Free energy of the spin-½ anisotropic XY antiferromagnet in a field on the ruby lattice at T = 6

The infinite ruby lattice has sites A to F in each cell (x,y). The bonds are A–B, A–C, A–D(−1,0), A–E(0,−1), B–C, B–D, B–F(0,−1), C–E, C–F(−1,0), D–E, D–F, E–F and their translates, where a bare letter means cell 0. Each site has Pauli matrices X, Y, Z, and H is the sum of 2 XᵢXⱼ + YᵢYⱼ over bonds and −2 Zᵢ over sites. Bound f = −T ln tr e^(−H/T) per site.

Bounds are rounded outwards (lower ones down, upper ones up). Gaps and their scale Δ come from the printed numbers, and Δ is rounded up.

Cover the lattice with copies of a tile of N sites. The product of their Gibbs states gives Nf ≤ −T ln tr e^(−H_tile/T) + ⟨cut bonds⟩ (Gibbs–Bogoliubov). For a lower bound, put bonds related by H's symmetries in one class, and divide each coupling in the tile by the share of its class that the tiles keep. H is then the mean of that tiling's symmetric images, and as f is concave in H, Nf is at least the scaled tile's free energy.

The tile 1 = A, 2 = B, 3 = C, 4 = D, 5 = E, 6 = F has the trace e^(2.41) + e^(2.32) + e^(2.11) + e^(2.10) + 2e^(1.94) + … ≈ 136.04, and the cut bonds average zero, so f ≤ −4.9129. Scaling 2–4, 3–5 by 3 makes the trace e^(4.05) + e^(3.61) + e^(3.56) + e^(3.25) + 2e^(3.02) + … ≈ 333.8, so f ≥ −5.8106.

Now order the sites by y, then x, then letter. Give each a shield, a few earlier sites, and let h be its bonds to earlier sites plus its field. By strong subadditivity, f is at least the mean over sites of ⟨h⟩ − T[S(site and shield) − S(shield)]. Each term alone is at least −T ln λmax(R), where R is e^(−h/T) traced over the site.
A has the earlier neighbours D(−1,0), E(0,−1), and R has eigenvalues 2.112, 2.229, 2.588, 2.705. Its shield then grows by F(−1,0), F(0,−1).
B has the earlier neighbours A, F(0,−1), and R has eigenvalues 2.112, 2.229, 2.588, 2.705. Its shield then grows by F(−1,0), E(1,−1).
C has the earlier neighbours B, A, F(−1,0), and R has eigenvalues 2.244 (×2), 2.269 (×2), 2.396, 2.457, 3.330, 3.341. Its shield then grows by E(1,−1).
D has the earlier neighbour B, and R has eigenvalues 2.244, 2.269. Its shield then grows by C, E(1,−1), F(1,−1).
E has the earlier neighbours D, C, and R has eigenvalues 2.112, 2.229, 2.588, 2.705. Its shield then grows by F(1,−1), E(1,−1).
F has the earlier neighbours E, D, and R has eigenvalues 2.112, 2.229, 2.588, 2.705. Its shield then grows by F(1,−1), E(1,−1).
So −ln(2.705 × 2.705 × 3.341 × 2.269 × 2.705 × 2.705) gives f ≥ −6.01. The Markov entropy decomposition instead minimizes that mean over density matrices that agree wherever their images under H's symmetries overlap, with shields grown to k sites. Its gap to the best tiling's f ≤ −4.9129 is given relative to Δ = 1.02, the most that the best lower bound lets f lie below −T ln 2.
k | unknown averages | f ≥ | gap/Δ | time
1 | 66 | −5.3204 | 40% | 0.5 s
2 | 66 | −5.2820 | 36% | 0.3 s
3 | 271 | −5.2024 | 28% | 0.6 s
4 | 1031 | −5.1782 | 26% | 4 s

These are some uncertified averages in the density matrices that attain those bounds.
average | k = 1 | k = 2 | k = 4
⟨XX⟩ on A, B | −0.245 | −0.236 | −0.218
⟨YY⟩ on A, B | −0.113 | −0.113 | −0.116
⟨XX⟩ on A, D(−1,0) | −0.381 | −0.385 | −0.316
⟨YY⟩ on A, D(−1,0) | −0.147 | −0.146 | −0.143
⟨Z⟩ on A | 0.256 | 0.257 | 0.264
⟨XX⟩ on D(−1,0), E(0,−1) | 0.796 | 0.798 | 0.131
⟨XX⟩ on A, F(0,−1) | 0.517 | 0.215 | 0.127
⟨XX⟩ on B, F(−1,0) | 0.150 | 0.455 | 0.065

With translations as the only lattice symmetry, k = 2 gives −5.3391. For comparison, the high-temperature series −T ln 2 − 7T⁻¹ + 3T⁻² + (67/3)T⁻³ is no bound. It is set beside the bounds on f here.
T | k = 2 ≥ | tiles ≤ | series
24 | −16.952 | −16.851 | −16.920
12 | −8.931 | −8.733 | −8.867
6 | −5.282 | −4.912 | −5.139
3 | −3.883 | −3.286 | −3.252
3/2 | −3.506 | −2.679 | 2.244